Bounds on the spin states of two spin-1 ions joined by two ligands at 80°

The cluster has eight orbitals and 12 electrons, with model parameters in eV:
- ions A and B: orbitals d₁ and d₂ at ε = −3.4; U = 5, J = 0.8
- ligands L and M: orbitals x and y at ε = −8; U = 4, J = 0.8
Each atom has Σ εᵢnᵢ + U Σ nᵢ↑nᵢ↓, plus Kanamori's (U − 5J/2)nᵢnⱼ − 2J Sᵢ·Sⱼ + J(c†ᵢ↑c†ᵢ↓cⱼ↓cⱼ↑ + h.c.) for each pair of its orbitals. The hopping −t Σσ (c†ᵢσ cⱼσ + h.c.) has t = 0.77 for A(d₁)–L(x) and A(d₁)–M(x); t = −0.77 for B(d₁)–L(x) and B(d₁)–M(x); t = 0.92 for A(d₁)–L(y), B(d₁)–L(y), A(d₁)–M(y) and B(d₁)–M(y); t = 0.1 for A(d₁)–B(d₁).

E(S) is this finite model's lowest energy with total spin S, measured from −40.4 eV, the rounded minimum without hopping. Which spin is lowest, and how much of the Hilbert space does a proof need?

Bounds are rounded outwards (lower ones down, upper ones up, after a tiny safety margin that can shift even round values). Differences and percentages come from the printed numbers.

Write n(s) for an atom with n electrons and spin s. The atomic multiplets used below are
- A and B: 1(1/2) at −3.4; 2(1) at −4.2; 2(0) at −2.6; 3(1/2) at 0.8
- L and M: 2(1) at −14.4; 2(0) at −12.8 and −11.2; 3(1/2) at −16; 4(0) at −16

Sort the states of spin S into classes by the multiplet on each atom, merging classes that differ by a symmetry of the bond pattern. If a state's parts have lengths xₖ, then ⟨H⟩ ≥ Σ fₖxₖ² − 2Σ τₖₗxₖxₗ, where fₖ is class k's atomic energy and τₖₗ, for l < k, is the norm of the hopping between two classes. So this comparison matrix's lowest eigenvalue bounds E(S) from below. H also conserves the parity of the electron count in each of {A(d₁), L(x), L(y), M(x), M(y), B(d₁)}, A(d₂) and B(d₂), so each parity sector can have its own matrix, and E(S) is at least the least of their bounds. Numerically a lowest state lies in (even, odd, odd) for S = 0, 1 and 2. There the matrix has nine classes for S = 0, nine classes for S = 1 and four classes for S = 2. Hopping within a class lowers f by the amount shown.

class | A L M B | f | τ to earlier rows, S = 0 | τ to earlier rows, S = 1 | τ to earlier rows, S = 2 | x² at the bound, S = 2 | true weight
1 | 2(1) 4(0) 4(0) 2(1) | 0 | – | – | – | 0.830 | 0.837
2 | 2(1) 4(0) 4(0) 2(0) | 1.6 | no such state | – | no such state | – | –
3 | 2(0) 4(0) 4(0) 2(0) | 3.2 | – | no such state | no such state | – | –
4 | 3(1/2) 4(0) 3(1/2) 2(1) | 5 | 2.40 to 1, 0.0500 within | 2.40 to 1, 1.70 to 2, 0.100 within | 2.40 to 1, 0.100 within | 0.162 | 0.157
5 | 3(1/2) 4(0) 4(0) 1(1/2) | 5.8 | 0.173 to 1, 0.100 to 3, 2.08 to 4 | 0.141 to 1, 0.141 to 2, 2.08 to 4 | no such state | – | –
6 | 3(1/2) 4(0) 3(1/2) 2(0) | 6.6 | 2.40 to 3, 0.0866 to 4, 1.20 to 5, 0.0500 within | 1.70 to 2, 0.0866 to 4, 1.20 to 5, 0.0500 within | no such state | – | –
7 | 3(1/2) 3(1/2) 3(1/2) 3(1/2) | 10 | 1.73 to 4, 1.73 to 6 | 1.78 to 4, 1.48 to 6 | 1.84 to 4 | 0.005 | 0.003
8 | 3(1/2) 4(0) 2(1) 3(1/2) | 11.6 | 0.848 to 4, 1.47 to 6 | 1.47 to 4, 1.20 to 6 | 1.70 to 4 | 0.003 | 0.003
9 | 3(1/2) 4(0) 2(0) 3(1/2) | 13.2 | 1.47 to 4, 0.848 to 6 | 1.47 to 4, 0.848 to 6 | no such state | – | –
10 | 3(1/2) 4(0) 2(0) 3(1/2) | 14.8 | 1.47 to 4, 0.848 to 6 | 1.47 to 4, 0.848 to 6 | no such state | – | –

With their entries unrounded, the matrices' lowest eigenvalues are at least −1.2556, −1.6055 and −1.0608. Next, keep all states below a cut in f. Alone they give an upper bound. Keeping their coupling to the rest, whose own block is replaced by floors from its comparison matrix, gives a lower bound. For S = 2 the cuts keep 1, 1, 17, 17 and 53 of 70 states. The last row is a verified diagonalization, and the others took 1.2 s in all.

method | E(0) | E(1) | E(2)
classes by charge alone | ≥ −2.3413 | ≥ −1.8997 | ≥ −1.1197
classes by multiplet | ≥ −1.4425 | ≥ −2.0679 | ≥ −1.1197
classes by multiplet and parity | ≥ −1.2556 | ≥ −1.6055 | ≥ −1.0608
cut at 1 eV | [−1.256, 0.001] | [−1.606, 0.001] | [−1.061, 0.001]
cut at 3 eV | [−1.256, 0.001] | [−1.606, 0.001] | [−1.061, 0.001]
cut at 6 eV | [−1.0477, −0.9641] | [−1.0534, −0.9653] | [−1.0380, −0.9678]
cut at 10 eV | [−1.0343, −0.9643] | [−1.0355, −0.9654] | [−1.0380, −0.9678]
cut at 16 eV | [−1.0343, −1.0342] | [−1.0355, −1.0354] | [−1.0380, −1.0379]
all states | [−1.03424, −1.03423] | [−1.03547, −1.03546] | [−1.03792, −1.03791]

For S = 2 the multiplet bound in the sector shown misses the last row's upper end by 0.02289 eV, or 2.2% of |E(2)|, which measures the gain from hopping. Making the true state's couplings between classes all negative changes nothing, so the slack comes from its parts not attaining the norms and floors. Finer classes needn't help: for S = 1, splitting the charge classes by multiplet lowers the bound. The ground state is a quintet, and the triplet is 2.44 to 2.46 meV higher. Given its upper bound, the rows down to the cut at 10 eV already exclude the other spins shown. Comparing the bounds by multiplet and parity with each other would wrongly favour S = 1. Successive intervals from S = 0 are in the ratio 1 : 1.99, where a Heisenberg coupling gives 1 : 2 and pure double exchange gives equal ones.

With every hopping scaled, the bound by multiplet and parity and a numerical eigenvector give these brackets.

factor | E(0) | E(1) | E(2) | width/|E(2)|
0.25 | [−0.0737, −0.0715] | [−0.0754, −0.0715] | [−0.07182, −0.07146] | 0.50%
0.5 | [−0.302, −0.279] | [−0.332, −0.279] | [−0.2828, −0.2797] | 1.1%
1.5 | [−2.854, −2.110] | [−3.694, −2.112] | [−2.182, −2.117] | 3.1%
2 | [−5.261, −3.646] | [−6.632, −3.556] | [−3.516, −3.395] | 3.6%